Γ₈⊗(e + t₂) Jahn–Teller model: lowest level of a sector

An electronic quartet is coupled to five degenerate vibrations aᵢ through Hermitian 4×4 matrices with ΓᵢΓₖ + ΓₖΓᵢ = 2δᵢₖ. Their number of quanta, N = Σaᵢ†aᵢ, has no cut-off, and in units of one quantum
H = N + 0.2ΣᵢΓᵢ(aᵢ + aᵢ†).
Enclose the lowest energy E among the states that H connects to a state with no quanta.

Bounds are rounded outwards (lower ones down, upper ones up). Gaps, misses and percentage errors come from the printed numbers.

With A = ΣΓᵢaᵢ, anticommutation gives AA† + A†A = 2N + 5. So repeated A† generates a chain from N = 0, along which A†A takes the values 0, 5, 2, 7, 4, …. In this chain d(n) = ⟨n|H|n⟩ and β(n) = ⟨n−1|H|n⟩², counting sites from 0.
d(2j) = 2j, β(2j) = 0.04(2j).
d(2j+1) = 2j + 1, β(2j+1) = 0.04(2j+5).
Thus d = 0, 1, 2, 3, 4, 5, 6, 7, … and β = 0, 0.2, 0.08, 0.28, 0.16, 0.36, 0.24, 0.44, ….

For any weight q > 0, a link can lower the energy by at most qψ(n)² + (β/q)ψ(n−1)², by a completed square. So H ≥ diag R, with R(n) = d(n) − q(n) − β(n+1)/q(n+1) and q(0) = 0. The weights q(2j) = 0.2(2j) and q(2j+1) = 0.2(2j+5) give
R(2j) = 2j − 0.2(2j) − 0.2 = 1.6j − 0.2,
R(2j+1) = 2j + 1 − 0.2(2j+5) − 0.2 = 1.6j − 0.2.
So R = −0.2, −0.2, 1.4, 1.4, 3, … and E ≥ R(0) = −0.2.

Now keep sites 0 to 3 exact. For the tail, q(2j) = 0.8(2j) and q(2j+1) = 0.4(2j+5) give
R(2j) = 2j − 0.8(2j) − 0.1 = 0.4j − 0.1,
R(2j+1) = 2j + 1 − 0.4(2j+5) − 0.05 = 1.2j − 1.05.
Beyond site 3, R(n) ≥ R(4) = 0.7 ≥ x = −0.176, so there the pivots of H − x, eliminated inwards by p(n) = d(n) − x − β(n+1)/p(n+1), are at least q(n). From q(4) = 3.2, rounding down:
p(3): 3.176 − 0.16/3.2 → 3.126
p(2): 2.176 − 0.28/3.126 → 2.0864
p(1): 1.176 − 0.08/2.0864 → 1.1376
p(0): 0.176 − 0.2/1.1376 → 0.0001
All are positive, so E ≥ −0.176. The state ψ = (100, −39, 5, −1) has Σψ² = 11547 and Σdψ² = 1521 + 50 + 3 = 1574, and the links subtract 2(3900√0.2 + 195√0.08 + 5√0.28) ≥ 3603.8, so ⟨H⟩ ≤ (1574 − 3603.8)/11547 ≤ −0.1757.

The coupling lowers the level by S = d(0) − E ≈ 0.176. Each row is a separate certificate, whose pivots keep more digits than the worked ones.
last site kept | lower (pivots) | upper (chain cut there) | gap/S | time
1 | −0.1774 | −0.1708 | 0.038 | 4 ms
2 | −0.17586 | −0.17561 | 0.0014 | 3 ms
3 | −0.1758272 | −0.1758236 | 2.0e-5 | 3 ms
4 | −0.175826385 | −0.175826319 | 3.8e-7 | 2 ms

The bound −0.2 misses by 14% of S, of which 17% is ⟨R⟩ − R(0) and 83% the dropped squares. Uncertified, ⟨N⟩ ≈ 0.139.

Second-order perturbation theory about site 0 gives 0 − 0.2/1 ≈ −0.200, which is too low by 14% of S. Fourth order adds (0.2/1²)(0.2/1 − 0.08/2) ≈ 0.032, and the sum, −0.168, is too high by 4.4% of S.

With the couplings scaled by λ, new round weights, and the miss and S taken from each row's upper bound:
λ | bound from the least R | E | its miss/S
0.25 | −0.012500 | [−0.012378, −0.012377] | 0.99%
0.5 | −0.05000 | [−0.04816, −0.04815] | 3.8%
1.5 | −0.36000 | [−0.35411, −0.35410] | 1.7%
2 | −0.6400 | [−0.5634, −0.5633] | 14%
3 | −1.1250 | [−1.0385, −1.0384] | 8.3%